Magnetization steps of spins 1/2 on a ring of 15

All 15 sites have spin s = 1/2. H = Σ J Sᵢ·Sⱼ over 15 bonds:
J = 1 on 1–2, 1–15, 2–3, 3–4, 4–5, 5–6, 6–7, 7–8, 8–9, 9–10, 10–11, 11–12, 12–13, 13–14, 14–15
Bound the lowest energy E(S) of each total spin. With M the total Sᶻ, which M are provably the ground state's in H − hM?

Bounds on E(S) are rounded outwards (lower ones down, upper ones up), and the largest ε is rounded up. Gaps, steps and percentages come from the printed numbers.

The polarized state has E(15/2) = 15×0.25 = 3.75. A magnon Σ uᵢS⁻ᵢ lowers this by ε if εuᵢ = Σⱼ J sⱼ(uᵢ − uⱼ). Here Σⱼ J sⱼ is 1 on every site, which leads to ε(ε − 3/2)²(ε² − (5/2)ε + 5/4)²(ε⁴ − (7/2)ε³ + (7/2)ε² − ε + 1/16)² = 0. The largest ε is the top root of ε⁴ − (7/2)ε³ + (7/2)ε² − ε + 1/16, just under 1.9782 (2-fold). Magnons are bosons whose hard cores and SᶻSᶻ repulsion (J > 0) only raise the energy, so E(15/2 − k) ≥ 3.75 − 1.9782k, and ε is the saturation field.

For S = 5/2, split H − 2M into solvable pieces and their symmetry images, whose minima add up to a lower bound. S(A) sums the spins on the sites A, and a ⊗ b → c gives the sizes of two spins and of their sum. M′ is a piece's own M:
  S₁·S₂ − M′ is least at 1/2 ⊗ 1/2 → 0: −0.75 − 1×0 = −0.75 [15 images]
The pieces' fields total 2×1 = 2 on every site. The sum is −15×0.75 = −11.25, so at M = S, E(S) ≥ −11.25 + 2S.

A moment bound minimizes ⟨H⟩ requiring only ⟨O†O⟩ ≥ 0 for spin polynomials O of a given degree (at degree 3, scalars and vectors on connected sites), and that S² acts as S(S+1) in the moments used. From degree 2 it also uses two facts about a sector's lowest state: ⟨[H, Sᵢ·Sⱼ×Sₖ]⟩ = 0, and ⟨[O, [H, O]]⟩ ≥ 0 for O = Σ c Sᵢ·Sⱼ. At S = 5/2 the sizes are 7 (<0.1 s), 175 (0.2 s) and 230 (0.2 s) moments. Certified bounds on E(S), with the pieces retuned for each S:
S | multiplets | magnons ≥ | pieces ≥ | degree 1 ≥ | degree 2 ≥ | degree 3 ≥ | trial ≤
13/2 | 14 | 1.771 | 1.750 | −4.576 | 1.768 | 1.771 | 1.772
11/2 | 90 | −0.207 | −0.250 | −6.290 | −0.363 | −0.247 | −0.157
9/2 | 350 | −2.185 | −2.250 | −7.741 | −2.233 | −2.126 | −1.975
7/2 | 910 | −4.163 | −4.250 | −8.928 | −3.905 | −3.789 | −3.610
5/2 | 1638 | −6.141 | −6.250 | −9.851 | −5.287 | −5.155 | −4.975
3/2 | 2002 | −8.120 | −7.500 | −10.510 | −6.204 | −6.123 | −5.981
1/2 | 1430 | −10.098 | −7.500 | −10.906 | −6.615 | −6.591 | −6.533

Relative to the spectrum's width, about 3.75 + 6.533 = 10.283, the worst gaps to the trial energies are 35% for magnons (at S = 1/2), 15% for pieces (at S = 3/2), 62% for degree 1 (at S = 13/2), 3.0% for degree 2 (at S = 5/2) and 1.8% for degree 3 (at S = 5/2).

M = S is lowest wherever its trial energy − hS is below the lower bound − hS′ of every other spin S′. That proves these steps below saturation:
  M = 1/2 between h = 0 and −6.123 + 6.533 = 0.41
  M = 3/2 between h = −5.981 + 6.591 = 0.61 and −5.155 + 5.981 = 0.826
  M = 5/2 between h = −4.975 + 6.123 = 1.148 and −3.789 + 4.975 = 1.186
The widest of these, at 1/15 of the full M, spans 21% of the saturation field. The table leaves M = 7/2, 9/2, 11/2 and 13/2 undecided.